Anticommuting sets for the cluster model in a field on a bow tie

Each site has a spin ½ with Pauli matrices X, Y, Z, and a string is a product of these. Enclose the lowest eigenvalue E₀ of
  (a) H = −X₁Z₂Z₃ − 4Z₁X₂Z₃ − 2Z₁Z₂X₃Z₄Z₅ − 2Z₃X₄Z₅ − 4Z₃Z₄X₅ − 3Y₁ − Y₂ − Y₃ − Y₄ − Y₅
  (b) H = −X₁Z₂Z₃ − Z₁X₂Z₃ − 3Z₁Z₂X₃Z₄Z₅ − Z₃X₄Z₅ − Z₃Z₄X₅ − X₁ − X₂ − 2X₃ − X₄ − X₅

Bounds are rounded outwards (lower ones down, upper ones up). Percentages come from the rounded numbers as printed.

(a) Giving each term its own lowest eigenvalue, E₀ ≥ −20. These terms anticommute:
  X₁Z₂Z₃ with Y₁, Y₂, Y₃
  Z₁X₂Z₃ with Y₁, Y₂, Y₃
  Z₁Z₂X₃Z₄Z₅ with Y₁, Y₂, Y₃, Y₄, Y₅
  Z₃X₄Z₅ with Y₃, Y₄, Y₅
  Z₃Z₄X₅ with Y₃, Y₄, Y₅
A sum Σ aP of mutually anticommuting strings squares to Σ a², so it is at least −√(Σ a²). Splitting the terms into such groups,
  −3Y₁ − 4Z₁X₂Z₃ ≥ −√(9 + 16) = −5
  −Y₂ − X₁Z₂Z₃ ≥ −√(1 + 1) = −√2
  −Y₃ − 4Z₃Z₄X₅ ≥ −√(1 + 16) = −√17
  −Y₄ − 2Z₃X₄Z₅ ≥ −√(1 + 4) = −√5
  −2Z₁Z₂X₃Z₄Z₅ − Y₅ ≥ −√(4 + 1) = −√5
and E₀ ≥ −5 − √2 − 2√5 − √17 ≥ −15.0095.

Putting a = ⟨P⟩ gives Σ⟨P⟩² ≤ 1 on any such set. These inequalities can be added with weights, even where the sets overlap. The weighted sets
  3 × {Z₁X₂Z₃, Y₁}
  1 × {Z₁X₂Z₃, Y₂}
  1 × {X₁Z₂Z₃, Y₂}
  2 × {Z₃Z₄X₅, Y₃}
  2 × {Z₃Z₄X₅, Y₄}
  2 × {Z₁Z₂X₃Z₄Z₅, Y₁}
  2 × {Z₃X₄Z₅, Y₅}
add up to ⟨X₁Z₂Z₃⟩² + 4⟨Z₁X₂Z₃⟩² + 2⟨Z₁Z₂X₃Z₄Z₅⟩² + 2⟨Z₃X₄Z₅⟩² + 4⟨Z₃Z₄X₅⟩² + 5⟨Y₁⟩² + 2⟨Y₂⟩² + 2⟨Y₃⟩² + 2⟨Y₄⟩² + 2⟨Y₅⟩² ≤ 13. By Cauchy–Schwarz, with each squared coupling divided by its coefficient in that sum,
  ⟨H⟩² ≤ 13·(1 + 16/4 + 4/2 + 4/2 + 16/4 + 9/5 + 1/2 + 1/2 + 1/2 + 1/2) = 1092/5,
so E₀ ≥ −14.7784.

For an upper bound, start from the state with Z₁X₂Z₃ = X₁Z₂Z₃ = Z₃Z₄X₅ = Z₃X₄Z₅ = Z₁Z₂X₃Z₄Z₅ = 1. With c = cos θ and s = sin θ, U = exp(iθG/2) has U†PU = cP + i·sPG if P anticommutes with G. Apply U in turn for
  G = X₁X₂Z₃, c₁ = 15/17, s₁ = 8/17
  G = Z₃X₄X₅, c₂ = 24/25, s₂ = 7/25
Only products of the fixed strings have nonzero means in the starting state, so ⟨X₁Z₂Z₃⟩ = ⟨Z₁X₂Z₃⟩ = c₁ = 15/17, ⟨Z₁Z₂X₃Z₄Z₅⟩ = c₁c₂ = 72/85, ⟨Z₃X₄Z₅⟩ = ⟨Z₃Z₄X₅⟩ = c₂ = 24/25, ⟨Y₁⟩ = ⟨Y₂⟩ = s₁ = 8/17, ⟨Y₃⟩ = 0, ⟨Y₄⟩ = ⟨Y₅⟩ = s₂ = 7/25. This gives ⟨H⟩ = −15/17 − 4·(15/17) − 2·(72/85) − 2·(24/25) − 4·(24/25) − 3·(8/17) − 8/17 − 7/25 − 7/25 = −6081/425 ≤ −14.3082.

Hence −14.7784 ≤ E₀ ≤ −14.3082, a gap of 3.3% of the trial energy's depth below the spectrum's mean (at 0). Numerically (uncertified) E₀ ≈ −14.3774, so the lower bound has 85% of the slack. In the numerical ground state the sets have Σ⟨P⟩² ≈ 0.99, 0.99, 0.99, 0.93, 0.99, 0.95, 0.99. Equality in the bound would need, among other things, ⟨Y₃⟩ ≈ 0.44, ⟨Y₄⟩ ≈ 0.44 and ⟨Y₅⟩ ≈ 0.44, where that state has 0.12, 0.26 and 0.26.

(b) Term by term, E₀ ≥ −13. These terms anticommute:
  X₁Z₂Z₃ with X₂, X₃
  Z₁X₂Z₃ with X₁, X₃
  Z₁Z₂X₃Z₄Z₅ with X₁, X₂, X₄, X₅
  Z₃X₄Z₅ with X₃, X₅
  Z₃Z₄X₅ with X₃, X₄
Grouping the terms,
  −X₁ − Z₁X₂Z₃ ≥ −√(1 + 1) = −√2
  −X₂ − X₁Z₂Z₃ ≥ −√(1 + 1) = −√2
  −2X₃ − Z₃Z₄X₅ ≥ −√(4 + 1) = −√5
  −X₄ − 3Z₁Z₂X₃Z₄Z₅ ≥ −√(1 + 9) = −√10
  −X₅ − Z₃X₄Z₅ ≥ −√(1 + 1) = −√2
and E₀ ≥ −3√2 − √5 − √10 ≥ −9.6410.

The weighted sets
  4 × {Z₁X₂Z₃, X₃}
  4 × {X₁Z₂Z₃, X₂}
  4 × {Z₃Z₄X₅, X₃}
  1 × {Z₃X₄Z₅, X₃}
  3 × {Z₃X₄Z₅, X₅}
  5 × {Z₁Z₂X₃Z₄Z₅, X₁}
  1 × {Z₁Z₂X₃Z₄Z₅, X₂}
  5 × {Z₁Z₂X₃Z₄Z₅, X₄}
  2 × {Z₁Z₂X₃Z₄Z₅, X₅}
add up to 4⟨X₁Z₂Z₃⟩² + 4⟨Z₁X₂Z₃⟩² + 13⟨Z₁Z₂X₃Z₄Z₅⟩² + 4⟨Z₃X₄Z₅⟩² + 4⟨Z₃Z₄X₅⟩² + 5⟨X₁⟩² + 5⟨X₂⟩² + 9⟨X₃⟩² + 5⟨X₄⟩² + 5⟨X₅⟩² ≤ 29. By Cauchy–Schwarz,
  ⟨H⟩² ≤ 29·(1/4 + 1/4 + 9/13 + 1/4 + 1/4 + 1/5 + 1/5 + 4/9 + 1/5 + 1/5) = 49822/585,
so E₀ ≥ −9.2286.

For an upper bound, start from the state with Z₁X₂Z₃ = X₁Z₂Z₃ = Z₃Z₄X₅ = Z₃X₄Z₅ = Z₁Z₂X₃Z₄Z₅ = 1. Apply U in turn for
  G = X₁Z₂Y₃, c₁ = 15/17, s₁ = −8/17
  G = Z₁Z₂X₃Z₄Y₅, c₂ = 24/25, s₂ = −7/25
  G = Z₁Z₂X₃Y₄Z₅, c₃ = 24/25, s₃ = −7/25
  G = Y₁Z₂X₃Z₄Z₅, c₄ = 40/41, s₄ = −9/41
Then ⟨X₁Z₂Z₃⟩ = c₁ = 15/17, ⟨Z₁X₂Z₃⟩ = c₁c₄ = 600/697, ⟨Z₁Z₂X₃Z₄Z₅⟩ = c₂c₃c₄ = 4608/5125, ⟨Z₃X₄Z₅⟩ = c₁c₂ = 72/85, ⟨Z₃Z₄X₅⟩ = c₁c₃ = 72/85, ⟨X₁⟩ = −c₂c₃s₄ = 5184/25625, ⟨X₂⟩ = −s₁s₂s₃s₄ = −3528/435625, ⟨X₃⟩ = −s₁ = 8/17, ⟨X₄⟩ = −c₂s₃c₄ = 1344/5125, ⟨X₅⟩ = −s₂c₃c₄ = 1344/5125. This gives ⟨H⟩ = −15/17 − 600/697 − 3·(4608/5125) − 72/85 − 72/85 − 5184/25625 + 3528/435625 − 2·(8/17) − 1344/5125 − 1344/5125 ≤ −7.7945.

Hence −9.2286 ≤ E₀ ≤ −7.7945, a gap of 18% of the trial energy's depth below the spectrum's mean (at 0). Numerically E₀ ≈ −8.2238, so the lower bound has 70% of the slack. In the ground state the sets have Σ⟨P⟩² ≈ 0.83, 0.74, 0.83, 0.83, 0.74, 0.83, 0.83, 0.83, 0.83. Equality in the bound would need, among other things, ⟨X₃⟩ ≈ 0.70, ⟨X₁⟩ ≈ 0.63 and ⟨X₂⟩ ≈ 0.63, where that state has 0.57, 0.48 and 0.48.